Keeping one direction of a positive remainder for a cosh-type well on the line

A particle on the line has H = −d²/dx² + V with V = 2 cosh²x − 60 sech²x + sech⁴x (ħ²/2m = 1). E₀ is its lowest energy. Compare V with a solvable potential, then improve that bound by the Cauchy–Schwarz inequality.

Bounds are rounded outwards (lower ones down, upper ones up). Percentages come from the rounded numbers as printed.

The ground state has no node, so work among even states. Put y = sech²x ∈ (0, 1], so that y′ = −2y tanh x, tanh²x = 1 − y and V = 2/y − 60y + y².

With the Pöschl–Teller potential V₀ = −56y, H₀ has levels eₙ = −(7 − 2n)² for n < 7/2, and a continuum from 0. It has φ = sech⁷x at energy e₀ = −49 and a gap Δ = 24 above it. The remainder P = V − V₀ + 1 is nonnegative,
  y(V − V₀ + 1) = 2 + y − 4y² + y³ = (1 − y)[y(3 − y) + 2] ≥ 0
and dropping it gives E₀ ≥ −49 − 1 = −50.

Keep instead P ≥ |Pφ⟩⟨Pφ|/⟨P⟩ and H₀ ≥ e₀ + Δ(1 − |φ⟩⟨φ|). Their sum exceeds e₀ by at least the lower eigenvalue δ of a 2 × 2 matrix on the span of φ and Pφ, with trace Δ + ⟨P²⟩/⟨P⟩ and determinant Δ⟨P⟩. Averaging over the normalized φ², ⟨yⁿ⁺¹⟩/⟨yⁿ⟩ = 2(n + 7)/(2n + 15), so ⟨1/y²⟩ = 143/120, ⟨1/y⟩ = 13/12, ⟨y⟩ = 14/15, ⟨y²⟩ = 224/255, ⟨y³⟩ = 1344/1615 and ⟨y⁴⟩ = 256/323. Then
  ⟨P⟩ = ⟨2/y + 1 − 4y + y²⟩ = 13/6 + 1 − 56/15 + 224/255 = 53/170
  ⟨P²⟩ = ⟨4/y² + 4/y − 15 − 4y + 18y² − 8y³ + y⁴⟩ = 143/30 + 13/3 − 15 − 56/15 + 1344/85 − 10752/1615 + 256/323 = 3037/9690
  trace = 24 + (3037/9690)/(53/170) = 75541/3021 and determinant = 636/85
so E₀ ≥ −50 + δ = −50 + 75541/6042 − √((75541/6042)² − 636/85) > −49.69711. From above, φ itself gives E₀ ≤ −50 + 53/170 = −8447/170 < −49.68823.

Take ψ = (1 + y/4)φ with φ = sech⁷x, so that ψ′/φ = (−7 − 9y/4) tanh x. With the same moments,
  norm = ⟨1 + y/2 + y²/16⟩ = 1 + 7/15 + 14/255 = 388/255
  kinetic = ⟨49 − 35y/2 − 423y²/16 − 81y³/16⟩ = 49 − 49/3 − 1974/85 − 6804/1615 = 5068/969
  potential = ⟨2/y + 1 − 479y/8 − 29y² − 13y³/4 + y⁴/16⟩ = 13/6 + 1 − 3353/60 − 6496/255 − 4368/1615 + 16/323 = −522267/6460
and E₀ ≤ (5068/969 − 522267/6460)/(388/255) < −49.69618.

So −49.69711 ≤ E₀ ≤ −49.69618, a gap of 0.013% of the zero-point energy (7.30). Numerically (uncertified) E₀ ≈ −49.696649. On the same scale the lower bounds −50.00000 and −49.69711 miss it by 4.2% and 0.0063%, and the upper bounds −49.68823 and −49.69618 by 0.12% and 0.0064%. The projection recovers 99.8% of what dropping P lost.